Barta's bound for the XXZ model on a 17-site fragment of the kagome lattice

For 17 spins 1/2, H = Σ (−SᵢˣSⱼˣ − SᵢʸSⱼʸ + 2 SᵢᶻSⱼᶻ) over 22 bonds: the path 3–4–…–8, the path 10–11–…–15, 1–3, 1–4, 2–5, 2–6, 4–9, 5–9, 9–11, 9–12, 10–16, 11–16, 12–17, 13–17. Bound the lowest energy E with total Sᶻ = 1/2, and the step from E to the lowest energy with Sᶻ = 3/2.

Bounds are rounded outwards (lower ones down, upper ones up) unless marked “about”, and the stars' minima are rounded down. Errors and the step's range come from the printed bounds.

Every exchange element is −1/2, though the graph has odd loops, so E ≥ min Hψ/ψ for any ψ > 0 on the 24,310 configurations with 8 spins down. If a counts antiparallel bonds, ψ = 1 has Hψ/ψ = 11 − 1.5a. As a is at most 16 and averages 22×2×8×9/(17×16) = 198/17, −13 ≤ E ≤ −6.470.

Take ψ = tᵃ with t = 1.41. Exchanging an antiparallel bond's spins adds −½t^(the change in a) to the diagonal energy. The worst configuration at each a:
a | configurations | down spins of the worst | Hψ/ψ
16 | 500 | {1,2,4,7,10,12,13,15} | −5 − ½(8 + 6t⁻¹ + 2t⁻²) ≥ −11.631
15 | 1826 | {1,2,4,7,9,10,13,14} | −4 − ½(3t + 7 + 3t⁻¹ + 2t⁻²) ≥ −11.182
14 | 2901 | {1,2,7,9,11,12,13,15} | −3 − ½(5t² + 3 + 6t⁻¹) ≥ −11.598
13 | 3814 | {2,4,5,8,9,10,14,17} | −2 − ½(t³ + 4t² + 2t + 3 + 3t⁻¹) ≥ −11.352
12 | 4424 | {2,4,5,8,9,10,13,14} | −1 − ½(t³ + 4t² + 5t + 2) ≥ −10.903
11 | 3704 | {2,4,5,8,9,10,11,14} | −½(t⁴ + t³ + 3t² + 3t + 2 + t⁻¹) ≥ −9.830
10 | 3016 | {1,4,7,8,9,11,12,15} | 1 − ½(t⁴ + 2t³ + 4t² + t + 2) ≥ −9.461
9 | 1982 | {1,3,4,7,9,11,12,15} | 2 − ½(2t⁴ + t³ + 3t² + 2t + t⁻¹) ≥ −8.101
8 | 1201 | {1,2,3,6,7,12,13,17} | 3 − ½(2t⁴ + 2t³ + 3t² + t) ≥ −7.443
7 | 602 | {1,3,4,7,8,9,11,12} | 4 − ½(2t⁴ + 2t³ + 3t²) ≥ −5.738
6 | 233 | {2,5,6,10,11,14,15,16} | 5 − ½(2t⁴ + 2t³ + 2t²) ≥ −3.744
5 | 82 | {2,5,6,9,10,11,12,16} | 6 − ½(2t⁴ + 2t³ + t²) ≥ −1.750
4 | 21 | {1…6,14,15} | 7 − ½(2t⁴ + 2t³) ≥ 0.244
3 | 2 | {1…7,9} | 8 − ½(2t⁴ + t) ≥ 3.342
2 | 2 | {1…8} | 9 − ½(2t⁴) ≥ 5.047
So E ≥ −11.631. Raising t worsens the row a = 14, and lowering it a = 16. Numerically, those values of a hold 13% and 43% of the true state's weight.

For comparison, a star of d bonds with Sᶻ = m has its lowest level at −Δ/4 − ½√((d+1)²/4 + (Δ² − 1)m²) if |m| ≤ (d − 1)/2, where Δ = 2 is the zz coupling. Its polarized states, at Δd/4, lie higher. H is half the sum of the stars of 1, 2, 3 and 4 bonds around every site, with the minima −0.5 − 2/4, −0.5 − ½√(1.5² + 3×0.5²), −0.5 − ½√(2² + 3×1²) and −0.5 − ½√(2.5² + 3×1.5²), so E ≥ ½(−2×1 − 8×1.367 − 2×1.823 − 5×2.303) = −14.0485.

The eigenvector certifies −10.40995 ≤ E ≤ −10.40994. Barta's and Rayleigh's bounds, each optimized, with parameters counted after symmetry and errors relative to that upper end:
  tᵃ (1 parameter): −11.622 (12%) and −9.899 (4.9%)
  a factor per bond and site (17 parameters, 0.2 s): −10.898 (4.7%) and −10.298 (1.1%)
  + pairs at distance 2 (29 parameters, 0.5 s): −10.665 (2.5%) and −10.359 (0.49%)
  + all pairs (56 parameters, 2 s): −10.544 (1.3%) and −10.4063 (0.035%)
Rayleigh's best t is about 1.927, and at its unrounded value Barta's bound is about −24.5.

With 7 spins down, such functions give [−10.232, −10.008]. So by them alone the step lies between −10.232 + 10.4063 = 0.1743 and −10.008 + 10.544 = 0.536. That sector's eigenvector certifies [−10.01271, −10.01270], and the two eigenvectors narrow the difference to [0.39723, 0.39725].